Frustration among 13 commuting Pauli strings on six qubits

Each site has a spin ½ with Pauli matrices X, Y, Z, and a string is a product of these. Using the relations among its commuting terms, find the lowest eigenvalue E₀ of
  (a) H = −2Z₁Z₂ − 2Z₁X₃ − 2Z₂X₃ + X₅X₆ − Z₁Z₄X₅ + X₃Z₄X₅ − 2X₃Z₄X₆ − 2Y₄Y₅Z₆ + 2X₁Y₂Y₃Y₄ − Z₁X₄Z₅Z₆ − 2Z₂X₄Y₅Y₆ + 2Z₂X₄Z₅Z₆ − X₃X₄Y₅Y₆
  (b) H = −X₁X₂ + 2X₁X₃ − X₂X₃ − 2Z₅Z₆ + X₁Z₄Z₅ + 2X₁Z₄Z₆ − 3X₂Z₄Z₆ + 3X₃Z₄Z₅ + Y₄X₅X₆ − 2Y₄Y₅Y₆ + X₁X₃Z₅Z₆ + 2X₃X₄X₅Y₆ − X₃X₄Y₅X₆
  (c) H = 2Z₁Z₂ + Z₁Y₃ − 2Z₂Y₃ + Z₅Z₆ − Z₂Y₄Z₆ − 2Y₃Y₄Z₅ − X₄X₅X₆ − X₁X₂Z₃X₄ + 2Y₁Y₂Z₃X₄ − X₁Y₂X₃X₄ + Z₁Z₄X₅Y₆ − 2Z₂Y₃Z₅Z₆ − Z₂Z₄X₅Y₆
  (d) H = −2X₁Z₂ + 5X₁Z₃ − 2Z₂Z₃ − 5Z₅Z₆ − 4X₁Y₄Z₅ − 5X₁Y₄Z₆ − 5Z₂Y₄Z₅ + 3Z₂Y₄Z₆ + 3Z₃Y₄Z₅ + 2Z₃Y₄Z₆ − 4Z₁X₂X₃X₄ − 5Y₁Y₂X₃X₄ − 2X₁Z₃Z₅Z₆

(a) Give each string the sign that H favours: g₁ = Z₁Z₂, g₂ = Z₁X₃, g₃ = Z₂X₃, g₄ = −X₅X₆, g₅ = Z₁Z₄X₅, g₆ = −X₃Z₄X₅, g₇ = X₃Z₄X₆, g₈ = Y₄Y₅Z₆, g₉ = −X₁Y₂Y₃Y₄, g₁₀ = Z₁X₄Z₅Z₆, g₁₁ = Z₂X₄Y₅Y₆, g₁₂ = −Z₂X₄Z₅Z₆, g₁₃ = X₃X₄Y₅Y₆. With the projectors uₖ = (1 − gₖ)/2,
  H = −21 + 4u₁ + 4u₂ + 4u₃ + 2u₄ + 2u₅ + 2u₆ + 4u₇ + 4u₈ + 4u₉ + 2u₁₀ + 4u₁₁ + 4u₁₂ + 2u₁₃.

Where a product is −1, at least one factor is −1. Among the frustrated products are
  g₁g₁₀g₁₂ = (Z₂X₄Z₅Z₆)(−Z₂X₄Z₅Z₆) = −1, so u₁ + u₁₀ + u₁₂ ≥ 1
  g₂g₅g₆ = (X₃Z₄X₅)(−X₃Z₄X₅) = −1, so u₂ + u₅ + u₆ ≥ 1
  g₄g₁₁g₁₂ = (Z₂X₄Z₅Z₆)(−Z₂X₄Z₅Z₆) = −1, so u₄ + u₁₁ + u₁₂ ≥ 1
  g₇g₈g₁₃ = (−X₃X₄Y₅Y₆)(X₃X₄Y₅Y₆) = −1, so u₇ + u₈ + u₁₃ ≥ 1
  g₃g₇g₈g₁₁ = (Z₂Z₄X₆)(Y₄Y₅Z₆)(Z₂X₄Y₅Y₆) = (−Z₂X₄Y₅Y₆)(Z₂X₄Y₅Y₆) = −1, so u₃ + u₇ + u₈ + u₁₁ ≥ 1
With weights 2, 2, 2, 2 and 2 they add up to 2u₁ + 2u₂ + 2u₃ + 2u₄ + 2u₅ + 2u₆ + 4u₇ + 4u₈ + 2u₁₀ + 4u₁₁ + 4u₁₂ + 2u₁₃ ≥ 10. No coefficient exceeds H's, so E₀ ≥ −21 + 10 = −11.

The strings g₁, g₂, g₄, g₅, g₈ and g₉ are independent, so some state has g₁ = g₂ = g₄ = g₅ = g₈ = g₉ = 1. In it
  g₃ = g₁g₂ = 1
  g₆ = −g₂g₅ = −1
  g₇ = −g₂g₄g₅ = −1
  g₁₀ = g₅g₈ = 1
  g₁₁ = g₁g₄g₅g₈ = 1
  g₁₂ = −g₁g₅g₈ = −1
  g₁₃ = g₂g₄g₅g₈ = 1
It pays for g₆, g₇ and g₁₂, and has energy −21 + 2 + 4 + 4 = −11. The bounds meet, so E₀ = −11.

(b) Let g₁ = X₁X₂, g₂ = −X₁X₃, g₃ = X₂X₃, g₄ = Z₅Z₆, g₅ = −X₁Z₄Z₅, g₆ = −X₁Z₄Z₆, g₇ = X₂Z₄Z₆, g₈ = −X₃Z₄Z₅, g₉ = −Y₄X₅X₆, g₁₀ = Y₄Y₅Y₆, g₁₁ = −X₁X₃Z₅Z₆, g₁₂ = −X₃X₄X₅Y₆, g₁₃ = X₃X₄Y₅X₆. Then
  H = −22 + 2u₁ + 4u₂ + 2u₃ + 4u₄ + 2u₅ + 4u₆ + 6u₇ + 6u₈ + 2u₉ + 4u₁₀ + 2u₁₁ + 4u₁₂ + 2u₁₃.

Among the frustrated products are
  g₁g₆g₇ = (−X₂Z₄Z₆)(X₂Z₄Z₆) = −1, so u₁ + u₆ + u₇ ≥ 1
  g₂g₅g₈ = (X₃Z₄Z₅)(−X₃Z₄Z₅) = −1, so u₂ + u₅ + u₈ ≥ 1
  g₄g₁₂g₁₃ = (−X₃X₄Y₅X₆)(X₃X₄Y₅X₆) = −1, so u₄ + u₁₂ + u₁₃ ≥ 1
  g₆g₈g₁₁ = (X₁X₃Z₅Z₆)(−X₁X₃Z₅Z₆) = −1, so u₆ + u₈ + u₁₁ ≥ 1
  g₈g₁₀g₁₂ = (X₃X₄X₅Y₆)(−X₃X₄X₅Y₆) = −1, so u₈ + u₁₀ + u₁₂ ≥ 1
With weights 2, 2, 2, 2 and 2 they add up to 2u₁ + 2u₂ + 2u₄ + 2u₅ + 4u₆ + 2u₇ + 6u₈ + 2u₁₀ + 2u₁₁ + 4u₁₂ + 2u₁₃ ≥ 10, so E₀ ≥ −22 + 10 = −12.

The strings g₁, g₂, g₄, g₅ and g₉ are independent, so some state has g₁ = −1, g₂ = g₄ = g₅ = g₉ = 1. In it
  g₃ = −g₁g₂ = 1
  g₆ = g₄g₅ = 1
  g₇ = −g₁g₄g₅ = 1
  g₈ = −g₂g₅ = −1
  g₁₀ = g₄g₉ = 1
  g₁₁ = g₂g₄ = 1
  g₁₂ = g₂g₄g₅g₉ = 1
  g₁₃ = −g₂g₅g₉ = −1
It pays for g₁, g₈ and g₁₃, and has energy −22 + 2 + 6 + 2 = −12. The bounds meet, so E₀ = −12.

(c) Let g₁ = −Z₁Z₂, g₂ = −Z₁Y₃, g₃ = Z₂Y₃, g₄ = −Z₅Z₆, g₅ = Z₂Y₄Z₆, g₆ = Y₃Y₄Z₅, g₇ = X₄X₅X₆, g₈ = X₁X₂Z₃X₄, g₉ = −Y₁Y₂Z₃X₄, g₁₀ = X₁Y₂X₃X₄, g₁₁ = −Z₁Z₄X₅Y₆, g₁₂ = Z₂Y₃Z₅Z₆, g₁₃ = Z₂Z₄X₅Y₆. Then
  H = −18 + 4u₁ + 2u₂ + 4u₃ + 2u₄ + 2u₅ + 4u₆ + 2u₇ + 2u₈ + 4u₉ + 2u₁₀ + 2u₁₁ + 4u₁₂ + 2u₁₃.

Among the frustrated products are
  g₃g₄g₁₂ = (−Z₂Y₃Z₅Z₆)(Z₂Y₃Z₅Z₆) = −1, so u₃ + u₄ + u₁₂ ≥ 1
  g₃g₈g₁₀ = (−X₁Y₂X₃X₄)(X₁Y₂X₃X₄) = −1, so u₃ + u₈ + u₁₀ ≥ 1
With weights 2 and 2 they add up to 4u₃ + 2u₄ + 2u₈ + 2u₁₀ + 2u₁₂ ≥ 4, so E₀ ≥ −18 + 4 = −14.

The strings g₁, g₂, g₄, g₅, g₇ and g₈ are independent, so some state has g₁ = g₂ = g₅ = g₇ = 1, g₄ = g₈ = −1. In it
  g₃ = g₁g₂ = 1
  g₆ = −g₁g₂g₄g₅ = 1
  g₉ = −g₁g₈ = 1
  g₁₀ = −g₁g₂g₈ = 1
  g₁₁ = g₁g₅g₇ = 1
  g₁₂ = −g₁g₂g₄ = 1
  g₁₃ = g₅g₇ = 1
It pays for g₄ and g₈, and has energy −18 + 2 + 2 = −14. The bounds meet, so E₀ = −14.

(d) Let g₁ = X₁Z₂, g₂ = −X₁Z₃, g₃ = Z₂Z₃, g₄ = Z₅Z₆, g₅ = X₁Y₄Z₅, g₆ = X₁Y₄Z₆, g₇ = Z₂Y₄Z₅, g₈ = −Z₂Y₄Z₆, g₉ = −Z₃Y₄Z₅, g₁₀ = −Z₃Y₄Z₆, g₁₁ = Z₁X₂X₃X₄, g₁₂ = Y₁Y₂X₃X₄, g₁₃ = X₁Z₃Z₅Z₆. Then
  H = −47 + 4u₁ + 10u₂ + 4u₃ + 10u₄ + 8u₅ + 10u₆ + 10u₇ + 6u₈ + 6u₉ + 4u₁₀ + 8u₁₁ + 10u₁₂ + 4u₁₃.

Among the frustrated products are
  g₁g₂g₃ = (−Z₂Z₃)(Z₂Z₃) = −1, so u₁ + u₂ + u₃ ≥ 1
  g₄g₇g₈ = (Z₂Y₄Z₆)(−Z₂Y₄Z₆) = −1, so u₄ + u₇ + u₈ ≥ 1
  g₆g₉g₁₃ = (−X₁Z₃Z₅Z₆)(X₁Z₃Z₅Z₆) = −1, so u₆ + u₉ + u₁₃ ≥ 1
With weights 4, 6 and 4 they add up to 4u₁ + 4u₂ + 4u₃ + 6u₄ + 4u₆ + 6u₇ + 6u₈ + 4u₉ + 4u₁₃ ≥ 14, so E₀ ≥ −47 + 14 = −33.

The strings g₁, g₂, g₄, g₅ and g₁₁ are independent, so some state has g₁ = g₂ = g₄ = g₅ = g₁₁ = 1. In it
  g₃ = −g₁g₂ = −1
  g₆ = g₄g₅ = 1
  g₇ = g₁g₅ = 1
  g₈ = −g₁g₄g₅ = −1
  g₉ = g₂g₅ = 1
  g₁₀ = g₂g₄g₅ = 1
  g₁₂ = g₁g₁₁ = 1
  g₁₃ = −g₂g₄ = −1
It pays for g₃, g₈ and g₁₃, and has energy −47 + 4 + 6 + 4 = −33. The bounds meet, so E₀ = −33.